Weighted clusters for the spin-1/2 ring-exchange model on the J₁–J₂ square lattice, J = (1, 0.4), K = 0.2

Spins 1/2 sit on the infinite J₁–J₂ square lattice. Its 2D cell has one site (A), and A(1,0) is A shifted by (1,0) cells. Each cell's four bonds form two symmetry classes:
class 1, J₁ = 1: A–A(1,0), A–A(0,1) (first neighbours, making a connected net)
class 2, J₂ = 0.4: A–A(1,1), A–A(1,−1) (second neighbours, making separate nets)
H = Σ J Sᵢ·Sⱼ + K Σ R counts each bond once, with K = 0.2 and ħ = 1. Each cell has a term R on the ring A–A(0,1)–A(1,1)–A(1,0). It is the cyclic permutation of the four spins plus its inverse. Bound the ground-state energy per site, e.

Bounds are rounded outwards (lower ones down, upper ones up), and a tiny safety margin can shift even round values. Unless stated otherwise, gaps and percentages come from the printed numbers.

Let c₁, c₂ be the means of ⟨S·S⟩ over each class and r that of ⟨R⟩ over the rings. Then e = 2c₁ + 0.8 c₂ + 0.2 r. One bond has S·S = −3/4, 1/4 at total spin 0, 1, with levels −0.75, 0.25 in class 1; −0.3, 0.1 in class 2. R lies between −2 and 2. Term by term, e ≥ −2 × 0.75 − 2 × 0.3 − 0.4 = −2.5000.

Any state bounds e from above. These repeat a unit along the given cell vectors, perhaps with commuting or disjoint gates on top, so that interval arithmetic can evaluate them on the infinite lattice.
optimized unit | repeated by | e ≤
two unentangled spins | (1,1) (1,−1) | −0.3 + 10⁻⁶
one 16-site cluster | (4,0) (1,4) | −0.4689
one 14-site cluster joined by three 4-site gates | (4,−2) (1,3) | −0.4915

For Anderson's cluster bound, spread one cell's total couplings, 2 for c₁, 0.8 for c₂ and 0.2 for r, over the matching terms in a cluster, to make an operator W. Averaged over its symmetry copies, ⟨W⟩ = e in the ground state, so e ≥ λ for its lowest eigenvalue λ. The weights can be tuned, and other terms added with weights that cancel over equivalent places, since neither changes that average. These are six of 44 clusters tried with tuned weights, each the best trade-off of bound and simplicity in its size range, except V, picked as a weaker contrast:
I, a class-1 bond with four of its ten neighbours: A, A(1,0), A(0,1), A(0,−1), A(1,1), A(1,−1)
II, a tetrahedron with four of its twelve neighbours: A, A(1,0), A(0,−1), A(1,−1), A(−1,−1), A(0,−2), A(−1,0), A(1,−2)
III, A with its eight neighbours and two further sites: A, A(−1,0), A(1,0), A(0,1), A(0,−1), A(−1,1), A(−1,−1), A(1,1), A(1,−1), A(0,2), A(0,−2)
IV, a tetrahedron with nine of its twelve neighbours: A, A(1,0), A(0,−1), A(1,−1), A(−1,−2), A(−1,−1), A(0,−2), A(−1,0), A(1,−2), A(0,1), A(2,−1), A(2,0), A(1,1)
V, A with its eight neighbours and four further sites: A, A(1,0), A(−1,0), A(0,1), A(0,−1), A(1,1), A(1,−1), A(−1,1), A(−1,−1), A(2,2), A(2,−2), A(−2,2), A(−2,−2)
VI, a tetrahedron with its twelve neighbours: A, A(1,0), A(0,−1), A(1,−1), A(−1,1), A(2,1), A(−1,−2), A(2,−2), A(−1,0), A(0,1), A(2,0), A(1,1), A(−1,−1), A(0,−2), A(2,−1), A(1,−2)

The table has certified lower bounds on e, with the number of free weights in brackets. The gap is from a row's best bound to the best trial state's energy, relative to 0.5415, that state's depth below the infinite-temperature energy 0.05.
cluster | sites | bonds by class | equal weights | tuned weights | added pair terms | added four-site terms | gap | seconds
I | 6 | 7+4 | −0.8710 | −0.8201 (2) | none free | −0.8201 (3) | 61% | <0.1
II | 8 | 10+7 | −0.7936 | −0.6732 (9) | −0.6683 (12) | −0.6335 (74) | 26% | 0.3
III | 11 | 14+12 | −0.7451 | −0.6397 (6) | −0.6327 (12) | −0.6115 (115) | 22% | 7
IV | 13 | 18+15 | −0.6980 | −0.6084 (20) | −0.6052 (38) | not run | 21% | 5
V | 13 | 12+12 | −0.7660 | −0.6410 (3) | −0.6336 (6) | −0.6208 (24) | 24% | 7
VI | 16 | 24+18 | −0.6746 | −0.5926 (8) | −0.5880 (14) | not run | 18% | 29
On VI, tuned weights close 45% of the gap from −0.6746 and added pair terms 2.5%. The 11 sites of III beat the 13 of V by 0.0093.

Number the sites of VI from 1 to 16. Each row's terms share its weight evenly.
for | terms | equal weight | mean in a ground state of that W | tuned weight
c₁ | 1–2, 1–3, 2–4, 3–4 | 1/3 | −0.242 | 0.754
c₁ | 1–9, 1–10, 2–11, 2–12, 3–13, 3–14, 4–15, 4–16 | 2/3 | 0.043 | 0.862
c₁ | 5–9, 5–10, 6–11, 6–12, 7–13, 7–14, 8–15, 8–16 | 2/3 | −0.419 | 0.222
c₁ | 9–13, 10–12, 11–15, 14–16 | 1/3 | −0.219 | 0.162
c₂ | 1–4, 2–3 | 4/45 | 0.112 | 0.183
c₂ | 1–5, 2–6, 3–7, 4–8 | 8/45 | 0.045 | 0.152
c₂ | 1–12, 1–13, 2–10, 2–15, 3–9, 3–16, 4–11, 4–14 | 16/45 | −0.281 | 0.418
c₂ | 9–10, 11–12, 13–14, 15–16 | 8/45 | 0.165 | 0.047
r | 3–1–2–4 | 1/45 | −0.296 | 0.047
r | 1–10–12–2, 4–2–11–15, 13–9–1–3, 14–3–4–16 | 4/45 | −0.909 | 0.12
r | 2–12–6–11, 7–13–3–14, 9–5–10–1, 16–4–15–8 | 4/45 | −1.466 | 0.033
Equal weights let c₁ be −0.419 on 5–9 but 0.043 on the equivalent 1–9. Tuning gives these two terms the weights 0.028 and 0.11, and both means become −0.137 in a mixture of the tuned W's lowest states. For total Sᶻ = 0, 1, 2, 3, 4, W's lowest levels are −0.5926, −0.5888, −0.5797, −0.5616, −0.5271, and no other sector goes below the least of them. With these rounded weights, interval Cholesky factorization proves W ≥ −0.5926, so e ≥ −0.5926.

That optimum still tells apart operators that the lattice makes equivalent. Added terms equalize the sets (a) and (b) in turn, each the best of up to four tried, using three of the six further free weights.
set | added terms | mean just before its turn | weight
(a) | S·S on 1–6, 1–7, 2–5, 2–8, 3–5, 3–8, 4–6, 4–7 | −0.002 | 0.094
(a) | S·S on 1–15, 1–16, 2–13, 2–14, 3–11, 3–12, 4–9, 4–10 | 0.001 | 0.037
(a) | S·S on 9–12, 9–14, 10–11, 10–13, 11–16, 12–15, 13–16, 14–15 | −0.064 | −0.131
(b) | S·S on 5–6, 5–7, 6–8, 7–8 | −0.018 | −0.016
(b) | S·S on 9–11, 10–14, 12–16, 13–15 | 0.006 | 0.016
The eleven earlier weights are now 0.77, 0.85, 0.209, 0.171, 0.211, 0.149, 0.401, 0.039, 0.042, 0.113, 0.045. With this rounding, W ≥ −0.5881, so e ≥ −0.5881, a gain of 0.0045. With unrounded weights, the two steps bring 95% and 5% of the gain. The table's −0.5880 comes from a separate certificate, with all 14 free weights tuned to seven decimals.

The best lower bound is the table's entry for VI with added pair terms, whose certificate isn't printed. So −0.5880 ≤ e ≤ −0.4915, which is 0.1915 to 0.2880 below the unentangled state's −0.3. Diagonalizing 18 sites with periods (3,3) (3,−3) gives an uncertified −0.5692.
uncertified mean | optimum of cluster VI | best trial state | difference × coefficient in e
c₁ | −0.1339 | −0.2015 | −0.1352
c₂ | −0.1145 | 0.0394 | 0.1231
r | −1.1428 | −0.6005 | 0.1085
The last column adds up to 0.0964, which differs from cluster VI's gap of 0.0965 owing to rounding.

Retuning cluster IV, without added terms, at other values of K gives these bounds, beside its uncertified means:
K | e ≥ | c₁ | c₂ | r
−0.4 | −0.8816 | −0.30 | 0.11 | 0.92
−0.2 | −0.7048 | −0.32 | 0.12 | 0.84
0 | −0.5542 | −0.33 | 0.14 | 0.63
0.4 | −0.8568 | −0.12 | −0.15 | −1.26
0.6 | −1.1106 | −0.12 | −0.14 | −1.28
1 | −1.6231 | −0.12 | −0.13 | −1.29
Used as a trial state at another K, the original ground state has energy e + (r)(K − 0.2), which can't be below that row's bound. Since e ≤ −0.4915, K = 1 gives r ≥ (−1.6231 + 0.4915)/0.8 ≥ −1.415 and K = 0 gives r ≤ (−0.5542 + 0.4915)/(−0.2) ≤ 0.314.